Free energy of the Blume–Capel model on the medial bow-tie lattice with two types of bond

The infinite medial bow-tie lattice has sites A to E in each cell (x,y). With a bare letter meaning cell 0, the bonds of type 1 are the translates of A–B, A–C, A–D(0,−1), A–E(0,−1), B–C, B–D, C–E and D–E; those of type 2 are the translates of B–C(−1,0) and D–E(−1,0). Each site has a spin σ = +1, 0 or −1. The Boltzmann weight has a factor (3/5)^(σᵢσⱼ) for each bond of type 1 and (1/5)^(σᵢσⱼ) for each bond of type 2. Z sums these weights on a box of N sites with free boundaries. Bound p = lim (ln Z)/N, which is −βf per site.

Bounds are rounded outwards (lower ones down, upper ones up), and the gaps between them come from the printed numbers.

Give the states +, 0, − independent probabilities (1/3, 1/3, 1/3) on A; (1/108, 1/12, 49/54) on B and E; (49/54, 1/12, 1/108) on C and D. By Gibbs–Bogoliubov, p is at least any state's entropy plus its mean log weight, here 0.49060 − 0.64534 ln(3/5) − 0.32267 ln(1/5), so p ≥ 1.3395.

Order the sites by y, then x, then letter, and write the weight as a product of one factor W per site, which depends on that site and on a few earlier ones, its shield. Summing over the last site turns its W into a number R(shield), and so on backwards, so each site multiplies Z by between min R and max R. Moving a positive factor from some sites in one W to their translates in another leaves p unchanged, and can make R more even. Each site is numbered 0, and its shield 1, 2, … is the first k of its list.
A: E(0,−1), D(0,−1), C(−1,0), E(−1,0), D(1,−1), E(1,−1)
B: A, C(−1,0), E(−1,0), D(1,−1), E(1,−1), D(2,−1)
C: B, A, E(−1,0), D(1,−1), E(1,−1), D(2,−1)
D: B, E(−1,0), C, D(−1,0), D(1,−1), E(1,−1)
E: D, C, D(1,−1), E(1,−1), D(−1,0), E(−1,0)
Shield states are listed up to reversing all spins.

With nothing moved, only the sites that interact with site 0 matter.
A: W = (3/5)^(σ₀σ₁ + σ₀σ₂), so R(++) = 9/25 + 1 + 25/9 = 931/225, R(+0) = R(0+) = 3/5 + 1 + 5/3 = 49/15, R(+−) = R(00) = 3.
B: W = (3/5)^(σ₀σ₁) · (1/5)^(σ₀σ₂), so R(++) = 3/25 + 1 + 25/3 = 709/75, R(+0) = 3/5 + 1 + 5/3 = 49/15, R(+−) = 3 + 1 + 1/3 = 13/3, R(0+) = 1/5 + 1 + 5 = 31/5, R(00) = 3.
C: W = (3/5)^(σ₀σ₁ + σ₀σ₂), so R(++) = 9/25 + 1 + 25/9 = 931/225, R(+0) = R(0+) = 3/5 + 1 + 5/3 = 49/15, R(+−) = R(00) = 3.
D: W = (3/5)^(σ₀σ₁) · (1/5)^(σ₀σ₂), so R(++) = 3/25 + 1 + 25/3 = 709/75, R(+0) = 3/5 + 1 + 5/3 = 49/15, R(+−) = 3 + 1 + 1/3 = 13/3, R(0+) = 1/5 + 1 + 5 = 31/5, R(00) = 3.
E: W = (3/5)^(σ₀σ₁ + σ₀σ₂), so R(++) = 9/25 + 1 + 25/9 = 931/225, R(+0) = R(0+) = 3/5 + 1 + 5/3 = 49/15, R(+−) = R(00) = 3.
Hence 3 × 3 × 3 × 3 × 3 ≤ e^(5p) ≤ 931/225 × 709/75 × 931/225 × 709/75 × 931/225, and 1.098 ≤ p ≤ 1.751.

At k = 2, move factors from 2 of A to 0 of D; 1 of A to 0 of E; 2 of B to 0 of C; 2 of D to 0 of E; 1,2 of A to 0,1 of E and 1,2 of C to 0,1 of B.
A: W = (3/5)^(σ₀σ₁ + σ₀σ₂) · (8/9)^(σ₁² + σ₂²) · (4/5)^(σ₁σ₂), so R(++) = 0.22756 + 0.63210 + 1.75583 ≈ 2.615, R(+0) = R(0+) = 0.5333 + 0.8889 + 1.4815 ≈ 2.904, R(+−) = 3×0.9877 ≈ 2.963, R(00) = 3 = 3.000.
B: W = (3/5)^(σ₀σ₁) · (1/5)^(σ₀σ₂) · (1/2)^(σ₂²) · (3/2)^(σ₀σ₁), so R(++) = 9/100 + 1/2 + 25/9 = 3031/900, R(+0) = 9/10 + 1 + 10/9 = 271/90, R(+−) = 9/4 + 1/2 + 1/9 = 103/36, R(0+) = 1/10 + 1/2 + 5/2 = 31/10, R(00) = 3.
C: W = (3/5)^(σ₀σ₁ + σ₀σ₂) · 2^(σ₀²) · (2/3)^(σ₁σ₂), so R(++) = 12/25 + 2/3 + 100/27 = 3274/675, R(+0) = R(0+) = 6/5 + 1 + 10/3 = 83/15, R(+−) = 2×3 + 3/2 = 15/2, R(00) = 2×2 + 1 = 5.
D: W = (3/5)^(σ₀σ₁) · (1/5)^(σ₀σ₂) · (9/8)^(σ₀²) · (2/3)^(σ₂²), so R(++) = 9/100 + 2/3 + 25/4 = 1051/150, R(+0) = 27/40 + 1 + 15/8 = 71/20, R(+−) = 9/4 + 2/3 + 1/4 = 19/6, R(0+) = 3/20 + 2/3 + 15/4 = 137/30, R(00) = 2×9/8 + 1 = 13/4.
E: W = (3/5)^(σ₀σ₁ + σ₀σ₂) · (9/8)^(σ₀²) · (3/2)^(σ₀²) · (5/4)^(σ₀σ₁), so R(++) = 243/320 + 1 + 15/4 = 1763/320, R(+0) = 81/64 + 1 + 9/4 = 289/64, R(+−) = 135/64 + 1 + 27/20 = 1427/320, R(0+) = 81/80 + 1 + 45/16 = 193/40, R(00) = 2×27/16 + 1 = 35/8.
Hence, rounding outwards, 2.615 × 103/36 × 3274/675 × 19/6 × 35/8 ≤ e^(5p) ≤ 3.000 × 3031/900 × 15/2 × 1051/150 × 1763/320, and 1.244 ≤ p ≤ 1.597.

At k = 4, move factors from 2 of B to 0 of C; 2 of D to 0 of E; 2 of E to 0 of C; 1,2 of A to 0,1 of E; 1,2 of B to 0,3 of A; 2,3 of B to 2,0 of E; 1,2 of C to 0,1 of B; 1,2 of D to 0,3 of B and 1,2 of E to 0,3 of D.
A: W = (3/5)^(σ₀σ₁ + σ₀σ₂) · (4/5)^(σ₁σ₂) · (11/9)^(σ₀σ₃). The 41 sums run from R(++++) = 0.352 + 0.800 + 1.818 = 2.970 to R(+−++) = 1.528 + 1.250 + 1.023 = 3.801.
B: W = (3/5)^(σ₀σ₁) · (1/5)^(σ₀σ₂) · (1/2)^(σ₂²) · (9/11)^(σ₁σ₂) · (4/3)^(σ₂σ₃) · (6/5)^(σ₀σ₁) · (3/2)^(σ₀σ₃). The 41 sums run from R(+−0+) = 2.200 + 0.611 + 0.170 = 2.981 to R(+0−+) = 0.480 + 1 + 2.083 = 3.563.
C: W = (3/5)^(σ₀σ₁ + σ₀σ₂) · 2^(σ₀²) · (5/4)^(σ₀²) · (5/6)^(σ₁σ₂). The 41 sums run from R(00++) = 2×5/2 + 1 = 6 to R(++++) = 3/4 + 5/6 + 625/108 = 199/27.
D: W = (3/5)^(σ₀σ₁) · (1/5)^(σ₀σ₂) · (6/11)^(σ₂²) · (2/3)^(σ₁σ₂) · (8/7)^(σ₀σ₃). The 41 sums run from R(000+) = 3 = 3.000 to R(++−+) = 0.038 + 0.364 + 3.463 = 3.865.
E: W = (3/5)^(σ₀σ₁ + σ₀σ₂) · (11/6)^(σ₀²) · (4/5)^(−σ₀σ₁ + σ₂²) · (3/4)^(σ₀σ₂) · (7/8)^(σ₁σ₂). The 41 sums run from R(00++) = 2×1.8333 + 1 ≈ 4.667 to R(++++) = 0.4331 + 0.7000 + 3.8025 ≈ 4.936.
Hence, rounding outwards, 2.970 × 2.980 × 6 × 3.000 × 4.666 ≤ e^(5p) ≤ 3.801 × 3.564 × 199/27 × 3.866 × 4.936, and 1.322 ≤ p ≤ 1.511.

Next, arbitrary moved factors are optimized for each side separately, the lower one by a local search. The upper bound is then the Markov entropy decomposition, which replaces the entropy per site by that of a site given its shield. Gaps are relative to Δ = p − 1.0986, the gain over uniformly random states, which is 0.345 at the midpoint of the best bounds.
k | shield states | p ≥ | p ≤ | gap/Δ | time
2 | 25 | 1.372 | 1.528 | 45% | 0.3 s
3 | 70 | 1.432 | 1.454 | 6.4% | 0.3 s
4 | 205 | 1.434 | 1.453 | 5.5% | 0.5 s
5 | 610 | 1.4392 | 1.4476 | 2.4% | 2 s
6 | 1,825 | 1.4407 | 1.4465 | 1.7% | 26 s

The Bethe approximation, 1.4420, is not excluded by the bounds. At k = 4, the upper bound is 1.751 with nothing moved, 1.642 with one-site factors, 1.455 with pairs and 1.453 with triples, as with all factors.

The local distribution that attains the k = 6 upper bound has, uncertified, ⟨σᵢσⱼ⟩ = −0.306 on type 1, ⟨σᵢσⱼ⟩ = −0.727 on type 2 and ⟨σᵢ²⟩ = 0.836, against −0.403, −0.807 and 0.867 in the product state. With an added weight w^(σᵢ²) for each site, the bounds on p are these.
w | product state ≥ | k = 4 ≥ | k = 4 ≤
4/5 | 1.149 | 1.252 | 1.271
7/8 | 1.225 | 1.324 | 1.343
10/11 | 1.257 | 1.355 | 1.374
1 | 1.339 | 1.434 | 1.453
11/10 | 1.422 | 1.514 | 1.533
8/7 | 1.456 | 1.547 | 1.566
5/4 | 1.535 | 1.624 | 1.643